(s + p)⊗t₁ᵤ pseudo-Jahn–Teller model: bounds on ⟨σz⟩

A level |s⟩ (σz = −1) and three degenerate levels |i⟩ (σz = +1) are mixed by three degenerate vibrations aᵢ. Their number of quanta, N = Σaᵢ†aᵢ, has no cut-off, and in units of one quantum
H = N + 0.25σz + 1.5Σᵢ(|s⟩⟨i| + |i⟩⟨s|)(aᵢ + aᵢ†).
Enclose ⟨σz⟩ in the lowest of the states that H connects to |s⟩ with no quanta.

Bounds are rounded outwards (lower ones down, upper ones up), and pivots are rounded down. Widths come from the printed numbers.

Rotations and reflections leave one state for each N: (Σaᵢ†²)ʲ on the starting state for N = 2j, and Σaᵢ†|i⟩⟨s| on that for N = 2j+1. Raising an |s⟩ state gives Σaᵢaᵢ† = N + 3 as the squared norm, and lowering it gives N. In this chain d(n) = ⟨n|H|n⟩ and β(n) = ⟨n−1|H|n⟩², counting sites from 0.
d(2j) = 2j − 0.25, β(2j) = 2.25(2j).
d(2j+1) = (2j+1) + 0.25 = 2j + 1.25, β(2j+1) = 2.25(2j+3).
Thus d = −0.25, 1.25, 1.75, 3.25, 3.75, 5.25, 5.75, 7.25, … and β = 0, 6.75, 4.5, 11.25, 9, 15.75, 13.5, 20.25, ….

The lowest state is a trial state for H + εσz, whose lowest level therefore obeys E(ε) ≤ E(0) + ε⟨σz⟩. So E(0) is needed from above, and E(±ε) from below. The state ψ = (181, −200, 189, −148, 102, −65, 37, −20, 10, −5, 2) has Σψ² = 146913 and Σdψ² = −8190.25 + 50000 + 62511.75 + 71188 + 39015 + 22181.25 + 7871.75 + 2900 + 775 + 231.25 + 39 = 248522.75, and the links subtract 2(36200√6.75 + 37800√4.5 + 27972√11.25 + 15096√9 + 6630√15.75 + 2405√13.5 + 740√20.25 + 200√18 + 50√24.75 + 10√22.5) ≥ 705936, so ⟨H⟩ ≤ (248522.75 − 705936)/146913 ≤ −3.1134. Its own value of σz, (−32761 + 40000 − 35721 + 21904 − 10404 + 4225 − 1369 + 400 − 100 + 25 − 4)/146913 ≈ −0.0940, is no bound.

For ε = 0.05, d(2j) = 2j − 0.3 and d(2j+1) = 2j + 1.3. For any weight q > 0, a link can lower the energy by at most qψ(n)² + (β/q)ψ(n−1)², by a completed square. So H ≥ diag R, with R(n) = d(n) − q(n) − β(n+1)/q(n+1) and q(0) = 0. The weights q(2j) = 0.75(2j) and q(2j+1) = 0.75(2j+3) give
R(2j) = 2j − 0.3 − 0.75(2j) − 3 = 0.5j − 3.3,
R(2j+1) = 2j + 1.3 − 0.75(2j+3) − 3 = 0.5j − 3.95.
Beyond site 10, R(n) ≥ R(11) = −1.45 ≥ x = −3.1188, so there the pivots of H − x, eliminated inwards by p(n) = d(n) − x − β(n+1)/p(n+1), are at least q(n). From q(11) = 9.75, rounding down:
p(10): 12.8188 − 29.25/9.75 → 9.8188
p(9): 12.4188 − 22.5/9.8188 → 10.1272
p(8): 10.8188 − 24.75/10.1272 → 8.3748
p(7): 10.4188 − 18/8.3748 → 8.2694
p(6): 8.8188 − 20.25/8.2694 → 6.37
p(5): 8.4188 − 13.5/6.37 → 6.2994
p(4): 6.8188 − 15.75/6.2994 → 4.3185
p(3): 6.4188 − 9/4.3185 → 4.3347
p(2): 4.8188 − 11.25/4.3347 → 2.2234
p(1): 4.4188 − 4.5/2.2234 → 2.3948
p(0): 2.8188 − 6.75/2.3948 → 0.0001
All are positive, so E(0.05) ≥ −3.1188.

For ε = −0.05, d(2j) = 2j − 0.2 and d(2j+1) = 2j + 1.2. The same q gives R(2j) = 0.5j − 3.2 and R(2j+1) = 0.5j − 4.05. Beyond site 10, R(n) ≥ R(11) = −1.55 ≥ x = −3.1092, and from q(11) = 9.75:
p(10): 12.9092 − 29.25/9.75 → 9.9092
p(9): 12.3092 − 22.5/9.9092 → 10.0385
p(8): 10.9092 − 24.75/10.0385 → 8.4436
p(7): 10.3092 − 18/8.4436 → 8.1774
p(6): 8.9092 − 20.25/8.1774 → 6.4328
p(5): 8.3092 − 13.5/6.4328 → 6.2105
p(4): 6.9092 − 15.75/6.2105 → 4.3731
p(3): 6.3092 − 9/4.3731 → 4.2511
p(2): 4.9092 − 11.25/4.2511 → 2.2628
p(1): 4.3092 − 4.5/2.2628 → 2.3205
p(0): 2.9092 − 6.75/2.3205 → 0.0003
So E(−0.05) ≥ −3.1092.

Hence ⟨σz⟩ ≥ (−3.1188 + 3.1134)/0.05 = −0.108 and ⟨σz⟩ ≤ (−3.1134 + 3.1092)/0.05 = −0.084. With more digits in the energies:
last site kept | ε | lower | upper | width/range of σz
5 | ±0.1 | −0.81 | 0.67 | 0.74
5 | ±0.01 | −7.4 | 7.2 | 7.3
5 | ±0.001 | −73 | 73 | 73
10 | ±0.1 | −0.109 | −0.083 | 0.013
10 | ±0.01 | −0.106 | −0.086 | 0.010
10 | ±0.001 | −0.19 | 0.00 | 0.095
17 | ±0.1 | −0.108 | −0.084 | 0.012
17 | ±0.01 | −0.0973 | −0.0949 | 0.0012
17 | ±0.001 | −0.09622 | −0.09598 | 1.2e-4

The curvature −E″(0) ≈ 0.23 adds about 0.23|ε| to the width at small ε, while errors in the energies are divided by |ε|. From the row with last site 17 and ε = ±0.001, −0.09622 ≤ ⟨σz⟩ ≤ −0.09598.